Sturmian bounds for H₁₀⁹⁺ as a piece of the honeycomb lattice

Nuclei 1–10, each of charge 1, are fixed in the xy plane at (0,3), (2,1), (2,3), (3,0), (3,2), (5,2), (5,4), (6,1), (6,3) and (8,1), with x in units of 0.25 and y in units of 0.25√3. An electron in ℝ³, at distances r₁, …, r₁₀ from them, has H = −½Δ − 1/r₁ − … − 1/r₁₀ in atomic units. We enclose its ground energy E.

Bounds are rounded outwards (lower ones down, upper ones up), and the ratios Mv/v up for E's lower bound and down for its upper one. Gaps and percentages of −E come from the printed bounds.

The point group C₂h makes the sites within {1,10}, {2,9}, {3,8}, {4,7} and {5,6} equivalent. The table gives the distances Rᵢⱼ, the potential of the other charges Zⱼ, and ⟨H⟩ (rounded up) in each nucleus's own 1s orbital. Distances, overlaps and matrices are shown rounded, but used unrounded.
site | to 1,10 | to 2,9 | to 3,8 | to 4,7 | to 5,6 | Σ Zⱼ/Rᵢⱼ | 1s energy
1 | 2.18 | 1, 1.5 | 0.5, 1.73 | 1.32, 1.5 | 0.866, 1.32 | 8.04 | −6.29
2 | 1, 1.5 | 1.32 | 0.866, 1 | 0.5, 1.5 | 0.5, 0.866 | 10.4 | −7.09
3 | 0.5, 1.73 | 0.866, 1 | 1.32 | 0.866, 1.32 | 0.5, 0.866 | 10.6 | −7.13
4 | 1.32, 1.5 | 0.5, 1.5 | 0.866, 1.32 | 1.80 | 0.866, 1 | 8.71 | −6.61
5 | 0.866, 1.32 | 0.5, 0.866 | 0.5, 0.866 | 0.866, 1 | 0.5 | 12.4 | −7.64
Site 5 gives E ≤ −7.64, and merging all 10 units of charge gives E ≥ −50.

In the inner product of −½Δ + k²/2, k/rᵢ = Σₙ Pᵢₙ/n, where Pᵢₙ projects on the n² Sturmians of shell n about site i (hydrogen orbitals, all with exponent k). So H ≥ −k²/2 exactly when K = Σ ZᵢPᵢₙ/n is at most k (Birman–Schwinger). Past shell N, replacing 1/n by 1/(N+1) raises K and gives a lower bound on E, while replacing it by 0 gives an upper bound. As Σₙ Pᵢₙ = 1, either leaves a finite matrix.

For N = 1, K ≤ 5 + ½Σ ZᵢPᵢ₁, and that sum's nonzero eigenvalues are those of Mᵢⱼ = S(Rᵢⱼ)Zⱼ, with the overlap S(R) = (1+kR)e^(−kR). For a positive v, the top one lies between the least and greatest (Mv)ᵢ/vᵢ (Collatz–Wielandt). At k = 5.9, S(0.5) = 0.207, S(0.866) = 0.037, S(1) = 0.019, S(1.32) = 0.0036, S(1.5) = 0.0014 and the rest are under 0.0005. Here are M, with its columns summed over equivalent sites, and a v:
M | 1,10 | 2,9 | 3,8 | 4,7 | 5,6 | v | Mv/v
1 | 1.000 | 0.020 | 0.207 | 0.005 | 0.040 | 1 | 1.273
2 | 0.020 | 1.004 | 0.056 | 0.208 | 0.244 | 1 | 1.532
3 | 0.207 | 0.056 | 1.004 | 0.040 | 0.244 | 1 | 1.551
4 | 0.005 | 0.208 | 0.040 | 1.000 | 0.056 | 1 | 1.310
5 | 0.040 | 0.244 | 0.244 | 0.056 | 1.207 | 1 | 1.791
So K ≤ 5 + 1.791/2 ≤ 5.9, and E ≥ −17.405.
For the upper bound, K ≥ Σ ZᵢPᵢ₁. At k = 3.1, S(0.5) = 0.541, S(0.866) = 0.251, S(1) = 0.185, S(1.32) = 0.084, S(1.5) = 0.054, S(1.73) = 0.030, S(1.80) = 0.025 and S(2.18) = 0.0090. Here are M, with its columns summed over equivalent sites, and a v:
M | 1,10 | 2,9 | 3,8 | 4,7 | 5,6 | v | Mv/v
1 | 1.009 | 0.239 | 0.571 | 0.138 | 0.336 | 4 | 3.354
2 | 0.239 | 1.084 | 0.436 | 0.595 | 0.793 | 7 | 3.101
3 | 0.571 | 0.436 | 1.084 | 0.336 | 0.793 | 7 | 3.105
4 | 0.138 | 0.595 | 0.336 | 1.025 | 0.436 | 5 | 3.224
5 | 0.336 | 0.793 | 0.793 | 0.436 | 1.541 | 9 | 3.165
So K reaches 3.101 ≥ 3.1, and E ≤ −4.805.

More shells, with k tuned, give these bounds in interval arithmetic. Only functions invariant under C₂h are needed, as the ground state is positive.
N | functions | tail 10/(N+1) | lower | upper | gap/(−E) | time
1 | 5 | 5 | −16.8 | −4.8 | 107% | 40 ms
2 | 20 | 10/3 | −12.2 | −7.8 | 39% | 30 ms
3 | 50 | 5/2 | −11.4 | −9.9 | 13% | 30 ms
4 | 100 | 2 | −11.23 | −10.83 | 3.6% | 40 ms
6 | 280 | 10/7 | −11.189 | −11.138 | 0.46% | 70 ms
8 | 600 | 10/9 | −11.182 | −11.164 | 0.16% | 0.3 s
12 | 1820 | 10/13 | −11.1776 | −11.1728 | 0.043% | 3.2 s
From N = 8 to 12 the gap falls like N^−3.3. The upper bound passes site 5's −7.64 by N = 2. An uncertified Ritz calculation in 466 Gaussians gives −11.1753.

A cut only misprices the weight beyond it. Here, uncertified, are the N = 12 trial state's weights ⟨Pᵢₙ⟩ in percent, the Gaussians' ⟨1/rᵢ⟩ = −∂E/∂Zᵢ, and the same derivative of the N = 2 lower bound.
site | n=1 | 2 | 3 | 4 | 5 | n>5 | ⟨1/rᵢ⟩ | at N=2
1 | 2.9 | 14.4 | 31.3 | 31.0 | 13.9 | 6.5 | 0.951 | 1.33
2 | 16.2 | 36.4 | 32.8 | 11.3 | 2.0 | 1.3 | 1.45 | 1.76
3 | 16.4 | 35.9 | 33.1 | 11.3 | 1.9 | 1.4 | 1.45 | 1.75
4 | 5.8 | 22.7 | 37.4 | 24.9 | 6.3 | 2.9 | 1.11 | 1.43
5 | 44.0 | 41.3 | 12.6 | 1.3 | 0.4 | 0.4 | 2.06 | 2.38
So ⟨−½Δ⟩ ≈ −11.18 + 2×0.951 + 2×1.45 + 2×1.45 + 2×1.11 + 2×2.06 ≈ 2.9. Cutting only some sites from 8 shells to 2 drops the lower bound from −11.19 to −11.54 for {1,10} (3.1% of −E), −11.41 for {4,7} (2.0%), −11.28 for {2,9} (0.81%), −11.28 for {3,8} (0.81%) and −11.20 for {5,6} (0.090%).

Taking one nucleus away, with the others fixed, releases its repulsion less the rise in E:
removed | N | new E | repulsion lost | net energy released
1 | 8 | [−10.279, −10.265] | [8.0360, 8.0361] | [7.123, 7.143]
2 | 8 | [−9.869, −9.852] | [10.3986, 10.3987] | [9.073, 9.095]
3 | 8 | [−9.868, −9.852] | [10.5533, 10.5534] | [9.227, 9.249]
4 | 8 | [−10.134, −10.117] | [8.7092, 8.7093] | [7.648, 7.671]
5 | 8 | [−9.334, −9.317] | [12.3747, 12.3748] | [10.514, 10.536]
Losing nucleus 5 provably releases most among these.